Contact forces on a line: energy bounds for AAB, ABB and AABB with masses 1 : 2

Particles on a continuous line, at zero total momentum, have H = Σpᵢ²/2mᵢ − Σgᵢⱼ δ(xᵢ − xⱼ), with ħ = 1, masses m_A = 1 and m_B = 2, and couplings g_AA = 1, g_AB = 2 and g_BB = 0. Like particles are bosons. Bound the bottom E of the spectrum of AAB, ABB and AABB, and test its stability.

Bounds given as decimals are rounded outwards (lower ones down, upper ones up), and decimal values of ε down. Percentages come from the printed numbers.

Pairs. If the kinetic energy is shared out as Σaᵢⱼpᵢⱼ², with pᵢⱼ conjugate to xᵢ − xⱼ, each attractive pair contributes at least −g²/4a. With μ the reduced mass, the naive a = 1/[2μ(N − 1)], for N particles, drops the pairs' overall motion, and Hall and Post's a = (mᵢ + mⱼ)/(2μΣm) does not. Their optimized version also mixes spectators' momenta into each pᵢⱼ (particles are numbered alphabetically). Percentages are gaps to the best upper bound, relative to its size.
For AAB, the attractive pairs AA and AB get a = (1/2, 3/8) and E ≥ −1/2 + 2 × (−8/3) = −35/6 (61%), or a = (1/2, 9/16) and E ≥ −1/2 + 2 × (−16/9) = −73/18 (12%). With p₁₂ = (p₁ − p₂)/2 and p₁₃ = (p₁ − p₃)/2 − (2/9)p₂, the shares can be a = (0.36105, 0.61247), rounded down, and E ≥ −3.958 (9.3%).
For ABB, the attractive pairs AB get a = 3/8 and E ≥ 2 × (−8/3) = −16/3 (85%), or a = 9/20 and E ≥ 2 × (−20/9) = −40/9 (54%). With p₁₂ = (p₁ − p₂)/2 + (2/17)p₃, the shares can be a = 0.6541, rounded down, and E ≥ −3.058 (5.9%).
For AABB, the attractive pairs AA and AB get a = (1/3, 1/4) and E ≥ −3/4 + 4 × (−4) = −67/4 (112%), or a = (1/3, 3/8) and E ≥ −3/4 + 4 × (−8/3) = −137/12 (44%). With p₁₂ = (p₁ − p₂)/2 and p₁₃ = (p₁ − p₃)/2 − (4/35)p₂ + (1/140)p₄, the shares can be a = (0.26670, 0.48582), rounded down, and E ≥ −9.171 (16%).

Orderings. Cut space into the orderings of the particles, and split each contact's g into shares y and y′ for the two orderings that meet there. In one ordering, give the particles numbers u that step up by y from left to right. Completing the squares |∂ᵢΨ + 2mᵢuᵢΨ|², with Σmu shifted to 0, absorbs those shares and leaves the energy ε = −2[Σmu² − (Σmu)²/Σm], so E ≥ min ε. One choice is y = g/2. Another is Barta's, 2mᵢuᵢ = −∂ᵢ ln ψ for ψ = exp(−Σκᵢⱼ|xᵢ − xⱼ|) with κ = μg, and then ε is ψ's local energy. Mirror images are counted together.
For AAB, κ = 1/2 (AA) and 4/3 (AB).
ordering | ε for y = g/2 | 2mu from ψ | its ε
AAB | −27/8 | −11/6, −5/6, 8/3 | −137/36
ABA | −4 | −11/6, 0, 11/6 | −121/36
Halving is limited by ABA, where u = (0, 1, 2) and E ≥ −2[6 − 4²/4] = −4 (10%). Barta's choice is limited by AAB, and gives E ≥ −137/36 (5.1%).
For ABB, κ = 4/3 (AB) and 0 (BB).
ordering | ε for y = g/2 | 2mu from ψ | its ε
ABB | −8/5 | −8/3, 4/3, 4/3 | −40/9
BAB | −8 | −4/3, 0, 4/3 | −8/9
Halving is limited by BAB, where u = (0, 1, 2) and E ≥ −2[9 − 5²/5] = −8 (177%). Barta's choice is limited by ABB, and gives E ≥ −40/9 (54%).
For AABB, κ = 1/2 (AA), 4/3 (AB) and 0 (BB).
ordering | ε for y = g/2 | 2mu from ψ | its ε
AABB | −53/12 | −19/6, −13/6, 8/3, 8/3 | −131/12
ABAB | −44/3 | −19/6, 0, 1/2, 8/3 | −83/12
ABBA | −4 | −19/6, 0, 0, 19/6 | −361/36
BAAB | −51/4 | −8/3, −1/2, 1/2, 8/3 | −137/36
Halving is limited by ABAB, where u = (0, 1, 2, 3) and E ≥ −2[24 − 10²/6] = −44/3 (86%). Barta's choice is limited by AABB, and gives E ≥ −131/12 (38%).

Best shares. Maximizing min ε, with y + y′ ≥ g at each contact, is a convex problem, whose solution is rounded here. The last column compares its multipliers with the orderings' probabilities in the best one-term trial state shown below, each rounded so that they add up to 1. For AAB:
ordering | y | ε | probability
AAB | 0.5, 1.048 | −3.620 | 0.594 / 0.579
ABA | 0.952, 0.952 | −3.626 | 0.406 / 0.421
So E ≥ −3.626, and with six decimals in y, E ≥ −3.6219 (0.050%, 0.05 s).
For ABB:
ordering | y | ε | probability
ABB | 1.38, 0 | −3.048 | 0.691 / 0.586
BAB | 0.62, 0.62 | −3.076 | 0.309 / 0.414
So E ≥ −3.076, and with six decimals in y, E ≥ −3.056 (5.8%, 0.01 s).
For AABB:
ordering | y | ε | probability
AABB | 0.5, 1.46, 0 | −8.048 | 0.308 / 0.265
ABAB | 1.26, 0.54, 0.58 | −8.006 | 0.347 / 0.367
ABBA | 1.42, 0, 1.42 | −8.066 | 0.212 / 0.190
BAAB | 0.74, 0.5, 0.74 | −8.091 | 0.133 / 0.178
So E ≥ −8.091, and with six decimals in y, E ≥ −8.043 (1.8%, 0.02 s).

Upper bounds. The state exp(−Σ c × gap between neighbours) is continuous if each rate c depends only on the two groups that the gap separates, and an ordering then has weight Π1/c, as does its mirror image.
For AAB, ψ has c = 11/6 (A|AB) and 8/3 (B|AA), and the weighted mean of its ε gives E ≤ −275/76. A sum of six such terms gives −3.6201 (0.2 s).
For ABB, ψ has c = 8/3 (A|BB) and 4/3 (B|AB), and the weighted mean of its ε gives E ≤ −8/3. Rates (2.4, 1.7) give −2.846, and a sum of six such terms gives −2.888 (0.3 s).
For AABB, ψ has c = 19/6 (A|ABB), 8/3 (B|AAB), 16/3 (AA|BB) and 19/6 (AB|AB), and the weighted mean of its ε gives E ≤ −7.621. Rates (3, 3.1, 5, 3.6) give −7.842, and a sum of six such terms gives −7.903 (1.2 s).

Result. The same method bounds the fragments, whose energies are the break-up thresholds. For AAB, −3.6219 ≤ E ≤ −3.6201. The thresholds obey E(AB) ≥ −4/3 and E(AA) ≥ −1/4, so AAB is stable by at least 2.2. For ABB, −3.056 ≤ E ≤ −2.888. The thresholds obey E(AB) ≥ −4/3 and E(BB) ≥ 0, so ABB is stable by at least 1.5. For AABB, −8.043 ≤ E ≤ −7.903. The thresholds obey E(AAB) ≥ −3.622, E(ABB) ≥ −3.056, E(AB) + E(AB) ≥ −2.667 and E(BB) + E(AA) ≥ −0.250, so AABB is stable by at least 4.2.